Exactly solvable pieces for the spin-1 Heisenberg model on a partly bond-decorated martini lattice, J = (1, 1, 1)

Spins 1 sit on the infinite martini lattice with an extra site on each bond of one kind. Its 2D cell has seven sites (A1 to A3, B, C1 to C3), and C1(0,1) is C1 shifted by (0,1) cells. Each cell's nine bonds form three symmetry classes:
class 1, J₁ = 1: A1–A2, A1–A3, A2–A3 (original bonds, making triangles)
class 2, J₂ = 1: A1–C1, A2–C2, A3–C3 (making dimers)
class 3, J₃ = 1: B–C1(0,1), B–C2(1,0), B–C3 (making three-arm stars)
H = Σ J Sᵢ·Sⱼ counts each bond once, with ħ = 1. Bound the ground-state energy per site, e.

Decimal bounds are rounded outwards (lower ones down, upper ones up). Gaps and percentages come from the printed numbers.

Let cₖ be the mean of ⟨S·S⟩ over class k. The classes have 3/7, 3/7 and 3/7 bonds per site, so e = (3/7)c₁ + (3/7)c₂ + (3/7)c₃. An operator inequality on a small piece, averaged over its symmetry copies, constrains c₁, c₂ and c₃ in any state. Minimizing e under such constraints gives a lower bound. A piece's sites are numbered as listed, and a sum of spins shares its letter with its quantum number.

Single bonds allow −2 ≤ c₁, c₂, c₃ ≤ 1, so e ≥ −18/7, with the optimum c = (−2, −2, −2).

Stars.
(a) On the two-arm star {C1, A1, B(0,−1)}, K = S₂+S₃ and T = S₁+K give S₁·K = (1/2)T(T+1) − (1/2)K(K+1) − 1, with minimum −3 at (K, T) = (2, 1) (next −2 at (1, 0), then −1 at (1, 1) and (2, 2)). Its bonds 1–2 (class 2) and 1–3 (class 3) give c₂ + c₃ ≥ −3, which the last optimum's −4 violates.
(b) On the three-arm star {B, C3, C1(0,1), C2(1,0)}, K = S₂+S₃+S₄ and T = S₁+K give S₁·K = (1/2)T(T+1) − (1/2)K(K+1) − 1, with minimum −4 at (K, T) = (3, 2) (next −3 at (2, 1), then −2 at (1, 0)). Its three bonds of class 3 give 3c₃ ≥ −4, which the last optimum's −6 violates.
(c) The three-arm star {A1, A2, A3, C1} has the levels of (b). Its bonds 1–2, 1–3 (class 1) and 1–4 (class 2) give 2c₁ + c₂ ≥ −4, which the last optimum's −6 violates.
By (a), (b) and (c), e = (3/14)(c₂ + c₃) + (1/14)(3c₃) + (3/14)(2c₁ + c₂) ≥ −9/14 − 2/7 − 6/7 = −25/14, now at c = (−7/6, −5/3, −4/3).

Simplices.
(d) On the triangle {A1, A2, A3}, T = S₁+S₂+S₃ gives S₁·S₂ + S₁·S₃ + S₂·S₃ = (1/2)T(T+1) − 3, with minimum −3 at T = 0 (next −2 at 1, then 0 at 2). Its three bonds of class 1 give 3c₁ ≥ −3, which the last optimum's −7/2 violates.
By (a) and (d), e = (3/7)(c₂ + c₃) + (1/7)(3c₁) ≥ −9/7 − 3/7 = −12/7, now at c = (−1, −2, −1).

Pieces with weighted inner bonds.
(e) On the tailed triangle {A1, C1, A2, A3}, K = S₃+S₄, L = S₂+K and T = S₁+L give 2S₁·L + S₃·S₄ = T(T+1) − L(L+1) + (1/2)K(K+1) − 4, with minimum −7 at (K, L, T) = (1, 2, 1) and (2, 3, 2) (next −6 at (0, 1, 0)). Its bonds 1–3, 1–4, 3–4 (class 1) and 1–2 (class 2), counted with their weights, give 5c₁ + 2c₂ ≥ −7, which the last optimum's −9 violates.
By (a), (b) and (e), e = (9/35)(c₂ + c₃) + (2/35)(3c₃) + (3/35)(5c₁ + 2c₂) ≥ −27/35 − 8/35 − 3/5 = −8/5, now at c = (−11/15, −5/3, −4/3).

Trial states give upper bounds.
Point the spins in a plane, with A1 at 0°, A2 at 120°, A3 at 240°, B at 240°, C1 at 180°, C2 at 300°, C3 at 60°, and turn them by 120° and 240° per cell along the two axes. Then c₁ = cos 120°, c₂ = cos 180° and c₃ = cos 180°, so e ≤ −15/14 < −1.0714.
Put A2, C1 and C3 down and A1, A3, B and C2 up, reversing with each step along the first axis. Then 2 of 3, 3 of 3 and 3 of 3 bonds are antiparallel, so c = (−1/3, −1, −1) and e ≤ −1.
On each antiparallel bond, with i up and j down, now apply exp(−2iθ SˣᵢSʸⱼ), and write s = sin θ, u = cos θ. These gates commute, and a partner of spin S shortens a site's mean spin by u^(2S). Summing 2S over a site's partners gives m = 4 (A1, A3, C1, C2, C3) and 6 (A2, B). With g = uᵐ⁻¹, a gated bond's ⟨S·S⟩ is multiplied by gᵢgⱼ + s(gᵢ + gⱼ), and any other's by u^(2S) for each partner that its ends don't share:
  c₁ = (1/3)u⁴ − (2/3)u⁸ − (2/3)su³ − (2/3)su⁵
  c₂ = −(2/3)u⁶ − (1/3)u⁸ − (5/3)su³ − (1/3)su⁵
  c₃ = −u⁸ − su³ − su⁵
At s = 0.24, c ≈ (−0.5141, −1.2558, −1.2152) and e ≤ −1.2793.
Or isolate the two-arm star {A1, A3, C1} and the bonds {A2, C2} and {B, C3}, repeated in every cell. Rotation-averaged ground states make all other bonds vanish. On {A1, A3, C1}, the levels are those of (a). So e ≤ (−3 − 2 × 2)/7 = −1.

Each row keeps the pieces above it, except in the last column. Gaps run from the exact fractions above to the −1.2793 of the gated state, relative to its magnitude.
pieces added | inequalities kept for these pieces (the strongest for each left side) | e ≥ | gap | e ≥ from these and single bonds
single bonds | 6 | −2.5715 | 101% | −2.5715
stars | 5 | −1.7858 | 40% | −1.7858
simplices | 1 | −1.7143 | 34% | −2.1429
pieces with weighted inner bonds | 6 | −1.6000 | 25% | −1.9715
The last column also rests on:
  for simplices, e = (3/7)c₂ + (3/7)c₃ + (1/7)(3c₁) ≥ −6/7 − 6/7 − 3/7 = −15/7
  for pieces with weighted inner bonds, e = (9/35)c₂ + (3/7)c₃ + (3/35)(5c₁ + 2c₂) ≥ −18/35 − 6/7 − 3/5 = −69/35
Of the inequalities kept in all rows together, seven aren't printed above, as no bound in the table needs them.

So −1.6000 ≤ e ≤ −1.2793. The gated state leaves slack 0.5290 in (a), 0.3544 in (b) and 1.9179 in (e). Multiplied by 9/35, 2/35 and 3/35, that is 42.4%, 6.3% and 51.3% of the gap of 0.3207. With e ≤ −1.2793, the inequalities above force −1.000 ≤ c₁ ≤ 0.015; c₂ ≤ −0.651; −1.334 ≤ c₃ ≤ −0.385.

Varying J₂ alone needs no new inequality. The bound is then a broken line:
J₂ | optimal c | e ≥
0 to 2/5 | (−1, −1, −4/3) | −1 − (3/7)J₂
2/5 to 7/5 | (−11/15, −5/3, −4/3) | −31/35 − (5/7)J₂
7/5 to 2 | (−3/5, −2, −1) | −24/35 − (6/7)J₂